O(5) quantum rotors on the square bilayer

Each site of the infinite square bilayer (one layer directly above the other) has a unit vector n with 5 components, whose squared angular momentum L² has levels l(l + 3). A site has 4 in-plane bonds and 1 interlayer bond.
H = ½ Σ L_i² − 5 Σ_in-plane n_i·n_j − 5 Σ_interlayer n_i·n_j.
Bound the ground-state energy per site, e.

Bounds are rounded outwards (lower ones down, upper ones up). Gaps come from the printed bounds.

Write the coupling as −(25/2)n·γn, where the matrix γ has 0.2 on in-plane bonds and 0.2 on interlayer bonds. Then −1 ≤ γ ≤ 1, and dropping L² gives e ≥ −25/2. Next give each bond the share |γ_ij| of its ends' kinetic energy. Its ground state is rotation invariant, and there it is |γ_ij| times the pendulum L² − 25 cos θ, with cos θ = n_i·n_j, which is tridiagonal on the zonal harmonics C_l, since cos θ C_l = ((l + 3)C_(l+1) + l C_(l−1))/(2l + 3). Its off-diagonal entries are negative, so putting any positive numbers in place of the C_l bounds it by the least ratio of a row's value to its C_l. Successive ratios C_l/C_(l−1) = 0.534, 0.399, 0.305, 0.238, 0.191, 0.192, 1, 1, … give at least −13.35. The shares add up to ½ per site, so e ≥ −6.675.

Completing a square gives L_i² ≥ div F_i − F_i² for any tangent field F_i. For a matrix B = b(γ), let F_i be the part of (Bn)_i tangent to the sphere, and s = n_i·(Bn)_i. Then L_i² ≥ 4(B_ii − s) + s² − (Bn)_i², and s² − 4s ≥ −4. What is left of H is a quadratic form in unit vectors, which its extreme eigenvalue bounds, so
e ≥ 2 tr b − 2 − ½ max(b² + 25γ),
with the trace taken per site and the maximum over −1 ≤ γ ≤ 1. Closed walks, with steps u = 0.2 and v = 0.2, give tr γ² = 4u² + v² = 0.2, tr γ⁴ = 36u⁴ + 24u²v² + v⁴ = 0.0976 and tr γ⁶ = 400u⁶ + 540u⁴v² + 60u²v⁴ + v⁶ = 0.064064, while tr γ = tr γ³ = tr γ⁵ = 0.
b = 4.15 − 3.01γ has tr b = 4.15 and b² + 25γ = 17.2225 + 0.017γ + 9.0601γ² ≤ 26.3, so e ≥ −6.850.
b = 4.98 − 2.91γ − 1.58γ² has tr b = 4.664 and b² + 25γ = 24.8004 − 3.9836γ − 7.2687γ² + 9.1956γ³ + 2.4964γ⁴ ≤ 25.241, so e ≥ −5.293.
b = 5.01 − 2.5γ − 1.32γ² − 0.88γ³ has tr b = 4.746 and b² + 25γ = 25.1001 − 0.05γ − 6.9764γ² − 2.2176γ³ + 6.1424γ⁴ + 2.3232γ⁵ + 0.7744γ⁶ ≤ 25.101, so e ≥ −5.059.
The spherical model's b = √(25 − 25γ) has tr b ≥ 4.8392 by Gauss quadrature, so e ≥ −4.822, which is the spin-wave energy less 2.

From above, independent rotors with |ψ|² = exp(κ cos θ) have ⟨cos θ⟩ = m(κ) = I_(5/2)(κ)/I_(3/2)(κ) and energy ½κm − (25/2)m². At κ = 8.2, m = 0.77304 and e ≤ −4.300. The bound from a Jastrow state, |ψ|² = exp(−0.26 × potential energy), is only −1.332. If |ψ|² is the distribution of the directions of correlated Gaussian vectors, the bound is only −3.668.

The table collects the lower bounds, by the degree of b. Gaps to −4.300 are relative to the best trial state's |e|, 4.300.
method | e ≥ | gap | seconds
single bonds | −6.675 | 55% | –
degree 1 | −6.850 | 59% | 0.003
degree 2 | −5.293 | 23% | 0.005
degree 3 | −5.059 | 18% | 0.01
degree 5 | −4.890 | 14% | 0.01
degree 8 | −4.843 | 13% | 0.04
square root | −4.822 | 12% | 0.09
So −4.822 ≤ e ≤ −4.300. Second-order perturbation theory gives −(2 × 25 + 1/2 × 25)/20 ≈ −3.125, above a trial state. Spin waves give −25/2 + 2 × 4.839 ≈ −2.82, above a trial state.

With the coupling scaled, and the better lower bound's gap relative to the size of the upper bound:
factor | e ≥ (bonds) | e ≥ (square root) | e ≤ | state | gap
1/8 | −0.2314 | −0.0627 | −0.0458 | Jastrow | 37%
1/4 | −0.813 | −0.286 | −0.170 | Gaussian | 68%
1/2 | −2.50 | −1.41 | −1.01 | product | 40%
2 | −16.26 | −13.32 | −12.63 | product | 5.5%
4 | −37.15 | −32.65 | −31.76 | product | 2.8%
16 | −173.05 | −163.29 | −161.75 | product | 0.95%